Interstitial ordering on the fluorite lattice, with V₁, V₃, ε_A and ε_B

The infinite fluorite lattice has sites (0,0,0) of type A and (1,1,−1), (1,1,1) of type B, repeated with periods (2,2,0), (2,0,2) and (0,2,2), with metric R² = x² + y² + z². Each site has an occupation n = 0 or 1, and H = Σ V nᵢnⱼ, counting each pair once, with couplings labelled by symmetry class. A particle also costs ε_A on type A and ε_B on type B. The particles model guest atoms in the octahedral (A) and tetrahedral (B) holes of an fcc metal, ignoring any lower symmetry of the host.

class | R² | example | pairs per site
1 | 3 | (0,0,0) to (1,1,1), A–B | 8/3
3 | 8 | (−1,−1,1) to (1,1,1), B–B | 4

Bound the least energy per site E₀ at each filling θ from 0 to 1, for (V₁, V₃, ε_A, ε_B) = (20, 18, 0, 19), (3, 1, 2, 0), (8, 1, 4, 0), (10, 5, 4, 0) and (3, 1, 0, 2).

With spatial averages θ = ⟨n⟩ and P = ⟨nᵢnⱼ⟩, the energy per site is E = (8/3)V₁P₁ + 4V₃P₃ + (1/3)ε_A θ_A + (2/3)ε_B θ_B. An inequality that holds in every state of a small cluster can be averaged over all the cluster's symmetry images. That makes it a linear constraint on these moments in any configuration, periodic or not. Below, a, b, c, … are the values on a cluster's sites, in order, and brackets give the classes of their pairs. Coexisting domains of two structures attain the chord between their points (θ, E). Kanamori's method proves a chord to be E₀ by writing E minus the chord as a sum of nonnegative terms. Overall θ = (θ_A + 2θ_B)/3.

For (20, 18, 0, 19), E = (38/3)θ_B + (160/3)P₁ + 72P₃. A search of periodic cells suggests these structures, with moments (θ_A, θ_B, P₁, P₃):
I: the empty lattice; (0, 0, 0, 0); θ = 0, E = 0
II: particles on type A and vacancies on type B; (1, 0, 0, 0); θ = 1/3, E = 0
III: particles only at (0,0,0), (2,2,0), (1,1,1), (2,0,2), (0,2,2), (3,3,3), with periods (4,0,0), (0,4,0), (0,0,4) (12-site cell); (1, 1/4, 1/4, 0); θ = 1/2, E = 33/2
IV: vacancies only at (1,1,1), (1,3,1), with periods (2,0,2), (2,0,−2), (0,4,0) (6-site cell); (1, 1/2, 1/2, 1/6); θ = 2/3, E = 45
V: vacancies only at (1,1,1), (1,1,3), with periods (4,0,0), (0,4,0), (0,0,4) (12-site cell); (1, 3/4, 3/4, 1/2); θ = 5/6, E = 171/2
VI: the full lattice; (1, 1, 1, 1); θ = 1, E = 138

Chord I–II is exact, as E = (38/3)θ_B + (160/3)P₁ + 72P₃ ≥ 0.
On the triangle a (0,0,0), b (−1,−1,1), c (1,1,1) [types ABB; ab, ac in class 1; bc in 3], the integer N = a+b+c has ⟨N⟩ = θ_A + 2θ_B and ⟨N²⟩ = θ_A + 2θ_B + 4P₁ + 2P₃, so (N−1)(N−2) ≥ 0 gives L₁ = 1 − θ_A − 2θ_B + 2P₁ + P₃ ≥ 0.
Chord II–III is exact, as E − (99θ − 33) = (80/3)L₁ + (19/3)(1 − θ_A) + (136/3)P₃ ≥ 0.
On (0,0,0), (1,1,1) [types AB; in class 1], L₂ = ⟨(1−a)(1−b)⟩ = 1 − θ_A − θ_B + P₁ ≥ 0.
On the regular tetrahedron a (1,−1,−1), b (3,1,−1), c (3,−1,1), d (1,1,1) [types BBBB; all pairs in class 3], N = a+b+c+d has ⟨N⟩ = 4θ_B and ⟨N²⟩ = 4θ_B + 12P₃, so (N−1)(N−2) ≥ 0 gives L₃ = 1 − 4θ_B + 6P₃ ≥ 0.
Chord III–IV is exact, as E − (171θ − 69) = (160/3)L₂ + 12L₃ + (11/3)(1 − θ_A) ≥ 0.
On the sites of L₃, N = a+b+c+d has ⟨N⟩ = 4θ_B and ⟨N²⟩ = 4θ_B + 12P₃, so (N−2)(N−3) ≥ 0 gives L₄ = 3 − 8θ_B + 6P₃ ≥ 0.
Chord IV–V is exact, as E − (243θ − 117) = (160/3)L₂ + 12L₄ + (83/3)(1 − θ_A) ≥ 0.
On (−1,−1,1), (1,1,1) [types BB; in class 3], L₅ = ⟨(1−a)(1−b)⟩ = 1 − 2θ_B + P₃ ≥ 0.
Chord V–VI is exact, as E − (315θ − 177) = (160/3)L₂ + 72L₅ + (155/3)(1 − θ_A) ≥ 0.

So at chemical potential μ the ground state has θ = 1/3 for 0 < μ < 99, θ = 1/2 for 99 < μ < 171, θ = 2/3 for 171 < μ < 243 and θ = 5/6 for 243 < μ < 315. A linear program at fixed θ also bounds E₀, starting from the range that the one-site moments leave each term alone (Fréchet's inequalities). The table gives its bound at the θ of II, III, IV and V as larger clusters are admitted, and the worst gap there, relative to the 127/6 by which III beats a random arrangement with the same θ, which has E = 113/3.

θ | 1/3 | 1/2 | 2/3 | 5/6 | gap
each term alone (Fréchet) | 0 | 19/3 | 33 | 171/2 | 57%
plus L on ≤ 3 sites | 0 | 33/2 | 33 | 171/2 | 57%
plus L on ≤ 4 sites | 0 | 33/2 | 45 | 171/2 | 0

For (3, 1, 2, 0), E = (2/3)θ_A + 8P₁ + 4P₃. The candidates are:
I: θ = 0, E = 0
VII: particles only at (1,1,1), (1,1,3), with periods (4,0,0), (0,4,0), (0,0,4) (12-site cell); (0, 1/4, 0, 0); θ = 1/6, E = 0
II: θ = 1/3, E = 2/3
VIII: particles only at (1,1,1), (3,1,1), (1,3,1), (3,3,1), (1,1,3), (1,3,3), with periods (4,0,0), (0,4,0), (0,0,4) (12-site cell); (0, 3/4, 0, 1/2); θ = 1/2, E = 2
IX: vacancies on type A and particles on type B; (0, 1, 0, 1); θ = 2/3, E = 4
VI: θ = 1, E = 38/3

Chord I–VII is exact, as E = (2/3)θ_A + 8P₁ + 4P₃ ≥ 0.
On the centred tetrahedron a (−1,−1,−1), b (1,1,−1), c (0,0,0), d (1,−1,1), e (−1,1,1) [types BBABB; ac, bc, cd, ce in 1; ab, ad, ae, bd, be, de in 3], N = a+b+c+d+e has ⟨N⟩ = θ_A + 4θ_B and ⟨N²⟩ = θ_A + 4θ_B + 8P₁ + 12P₃, so (N−1)(N−2) ≥ 0 gives L₆ = 1 − θ_A − 4θ_B + 4P₁ + 6P₃ ≥ 0.
Chord VII–II is exact, as E − (4θ − 2/3) = (2/3)L₆ + (16/3)P₁ ≥ 0.
On the sites of L₆, N = a+b+2c+d+e has ⟨N⟩ = 2θ_A + 4θ_B and ⟨N²⟩ = 4θ_A + 4θ_B + 16P₁ + 12P₃, so (N−2)(N−3) ≥ 0 gives L₇ = 3 − 3θ_A − 8θ_B + 8P₁ + 6P₃ ≥ 0.
Chord II–VIII is exact, as E − (8θ − 2) = (2/3)L₇ + (8/3)P₁ ≥ 0.
Chord VIII–IX is exact, as E − (12θ − 4) = 4L₁ + (2/3)θ_A ≥ 0.
Chord IX–VI is exact, as E − (26θ − 40/3) = 8L₂ + 4L₅ + (4/3)(1 − θ_B) ≥ 0.
So θ = 1/6 for 0 < μ < 4, θ = 1/3 for 4 < μ < 8, θ = 1/2 for 8 < μ < 12 and θ = 2/3 for 12 < μ < 26.

For (8, 1, 4, 0), E = (4/3)θ_A + (64/3)P₁ + 4P₃. The candidates are:
I: θ = 0, E = 0
VII: θ = 1/6, E = 0
X: particles only at (1,1,1), (1,3,1), with periods (2,0,2), (2,0,−2), (0,4,0) (6-site cell); (0, 1/2, 0, 1/6); θ = 1/3, E = 2/3
VIII: θ = 1/2, E = 2
IX: θ = 2/3, E = 4
VI: θ = 1, E = 80/3

Chord I–VII is exact, as E = (4/3)θ_A + (64/3)P₁ + 4P₃ ≥ 0.
Chord VII–X is exact, as E − (4θ − 2/3) = (2/3)L₃ + (64/3)P₁ ≥ 0.
Chord X–VIII is exact, as E − (8θ − 2) = (2/9)L₄ + (4/9)L₇ + (160/9)P₁ ≥ 0.
Chord VIII–IX is exact, as E − (12θ − 4) = 4L₁ + (4/3)θ_A + (40/3)P₁ ≥ 0.
Chord IX–VI is exact, as E − (68θ − 124/3) = (64/3)L₂ + 4L₅ + 16(1 − θ_B) ≥ 0.
So θ = 1/6 for 0 < μ < 4, θ = 1/3 for 4 < μ < 8, θ = 1/2 for 8 < μ < 12 and θ = 2/3 for 12 < μ < 68.

For (10, 5, 4, 0), E = (4/3)θ_A + (80/3)P₁ + 20P₃. The candidates are:
I: θ = 0, E = 0
VII: θ = 1/6, E = 0
II: θ = 1/3, E = 4/3
III: θ = 1/2, E = 8
IV: θ = 2/3, E = 18
V: θ = 5/6, E = 94/3
VI: θ = 1, E = 48

Chord I–VII is exact, as E = (4/3)θ_A + (80/3)P₁ + 20P₃ ≥ 0.
Chord VII–II is exact, as E − (8θ − 4/3) = (4/3)L₆ + (64/3)P₁ + 12P₃ ≥ 0.
Chord II–III is exact, as E − (40θ − 12) = (28/3)L₁ + (8/9)L₂ + (16/9)L₆ ≥ 0.
On the sites of L₆, N = a+b+2c+d+e has ⟨N⟩ = 2θ_A + 4θ_B and ⟨N²⟩ = 4θ_A + 4θ_B + 16P₁ + 12P₃, so (N−3)(N−4) ≥ 0 gives L₈ = 6 − 5θ_A − 12θ_B + 8P₁ + 6P₃ ≥ 0.
Chord III–IV is exact, as E − (60θ − 22) = (16/3)L₂ + (2/3)L₃ + (8/3)L₈ ≥ 0.
On the sites of L₆, N = a+b+c+d+e has ⟨N⟩ = θ_A + 4θ_B and ⟨N²⟩ = θ_A + 4θ_B + 8P₁ + 12P₃, so (N−3)(N−4) ≥ 0 gives L₉ = 6 − 3θ_A − 12θ_B + 4P₁ + 6P₃ ≥ 0.
Chord IV–V is exact, as E − (80θ − 106/3) = (40/3)L₂ + (10/3)L₉ + 2(1 − θ_A) ≥ 0.
Chord V–VI is exact, as E − (100θ − 52) = (80/3)L₂ + 20L₅ + (16/3)(1 − θ_A) ≥ 0.
So θ = 1/6 for 0 < μ < 8, θ = 1/3 for 8 < μ < 40, θ = 1/2 for 40 < μ < 60, θ = 2/3 for 60 < μ < 80 and θ = 5/6 for 80 < μ < 100.

For (3, 1, 0, 2), E = (4/3)θ_B + 8P₁ + 4P₃. The candidates are:
I: θ = 0, E = 0
II: θ = 1/3, E = 0
III: θ = 1/2, E = 7/3
IX: θ = 2/3, E = 16/3
V: θ = 5/6, E = 9
VI: θ = 1, E = 40/3

Chord I–II is exact, as E = (4/3)θ_B + 8P₁ + 4P₃ ≥ 0.
Chord II–III is exact, as E − (14θ − 14/3) = (8/3)L₁ + (16/9)L₂ + (2/9)L₆ ≥ 0.
Chord III–IX is exact, as E − (18θ − 20/3) = (8/3)L₂ + (2/3)L₈ ≥ 0.
Chord IX–V is exact, as E − (22θ − 28/3) = (16/3)L₂ + (2/3)L₉ ≥ 0.
Chord V–VI is exact, as E − (26θ − 38/3) = 8L₂ + 4L₅ + (2/3)(1 − θ_A) ≥ 0.
So θ = 1/3 for 0 < μ < 14, θ = 1/2 for 14 < μ < 18, θ = 2/3 for 18 < μ < 22 and θ = 5/6 for 22 < μ < 26.

The searches whose results were kept took 0.9 s.